An exciton moving across a magnetic field

An electron and a hole with mass ratio m_h/m_e = 3 have pseudomomentum K = 0.25 across a field B = 0.5, which puts their guiding centres K/B = 0.5 apart. In units with reduced mass and Coulomb coupling 1, their relative motion has H = ½(p + A)² + (3/128)(x − 0.5)² + (3/128)y² − 1/r, with A = (−0.125y, 0.125x, 0). Enclose E, the second level with even parity under z → −z, in the 3D continuum.

Bounds, including intermediate ones, are rounded outwards (lower ones down, upper ones up). Gaps and percentages come from the printed numbers.

Expanded, H = H₀ − 1/r with H₀ = ½p² + 0.03125ρ² − (3/128)x + 0.125L_z + 3/512, where ρ² = x² + y². Its normal modes have Ω⁴ − (5/32)Ω² + 0.002197 = 0, or Ω = 0.125 and 0.375, and motion along z is free. So its spectrum in the sector starts at E₀ = 0.25.

Giving 0.32p² to the attraction puts its level n = 2 at −0.125/0.64. Then H₀ − 0.32p² has Ω⁴ − 0.07625Ω² + 4.727e-5 = 0, or Ω = 0.025 and 0.275; and a classical minimum of −3/352, so it's at least 0.1414. Together, E ≥ −0.0540.

To prove E ≥ ε, show that H − ε has at most one negative eigenvalue. For a share t of the kinetic energy, write H − ε = [t(p² + λ²)/2 − 1/r] + W. The bracket is diagonal in the Sturmians, which are Coulomb functions with the common exponent λ and ⟨1/r⟩ = 1. Its entries are tλn − 1, with n = radial nodes + ℓ + 1, so only the first few are negative. If W ≥ 0, then W ≥ WP(PWP)⁻¹PW for any projector P (Aronszajn), and with P on a few Sturmians that leaves a finite matrix.

Now P takes all Sturmians with n ≤ N. The upper bound is Rayleigh–Ritz's in the same shells, with its own λ, and both are checked in interval arithmetic.
N | functions | λ | t | lower | upper | gap/binding | seconds, given λ
2 | 4 | 1 | 0.41 | −0.015 | 0.064 | 0.35 | 0.03
3 | 10 | 0.8 | 0.51 | 0.002 | 0.044 | 0.19 | 0.03
5 | 35 | 1 | 0.36 | 0.0186 | 0.0270 | 0.037 | 0.05
7 | 84 | 1 | 0.35 | 0.02420 | 0.02515 | 0.0042 | 0.08
10 | 220 | 1.5 | 0.178 | 0.024901 | 0.0249376 | 1.6e-4 | 0.8
14 | 560 | 1.5 | 0.178 | 0.02492861 | 0.02492921 | 2.7e-6 | 6
The binding energy obeys 0.22507079 ≤ E₀ − E ≤ 0.22507139, and relative gaps use its lower end. The earlier lower bound falls short of the best upper one by 35% (shared kinetic energy).

Keeping only the lowest angular momenta, at N = 10 and the same λ, with t searched afresh:
max ℓ | its weight in ψ at N = 14 (uncertified) | lower | upper
0 | 0.0205 | −0.19 | 0.25
1 | 0.9299 | −0.041 | 0.040
2 | 0.0194 | −0.002 | 0.036
3 | 0.0272 | 0.0214 | 0.0264
4 | 0.0012 | 0.0227 | 0.0260

The best Ritz function's moments (uncertified) are ⟨1/r⟩ ≈ 0.431, ⟨x²⟩ ≈ 3.17, ⟨y²⟩ ≈ 2.87, ⟨z²⟩ ≈ 2.94, ⟨x⟩ ≈ 0.544 and ⟨L_z⟩ ≈ −0.993.

Other levels, bounded the same way:
sector | level | lower | upper | level − E ≥ | ≤
odd in z | 1 | 0.02760 | 0.02762 | 0.00267 | 0.00270
even in z | 1 | −0.44204 | −0.44203 | −0.46697 | −0.46695

Varying m_h/m_e, which leaves E₀ the same:
m_h/m_e | binding at least | at most
1.25 | 0.15658 | 0.15693
2 | 0.18651 | 0.18655
3 | 0.22507 | 0.22508
5 | 0.26546 | 0.26547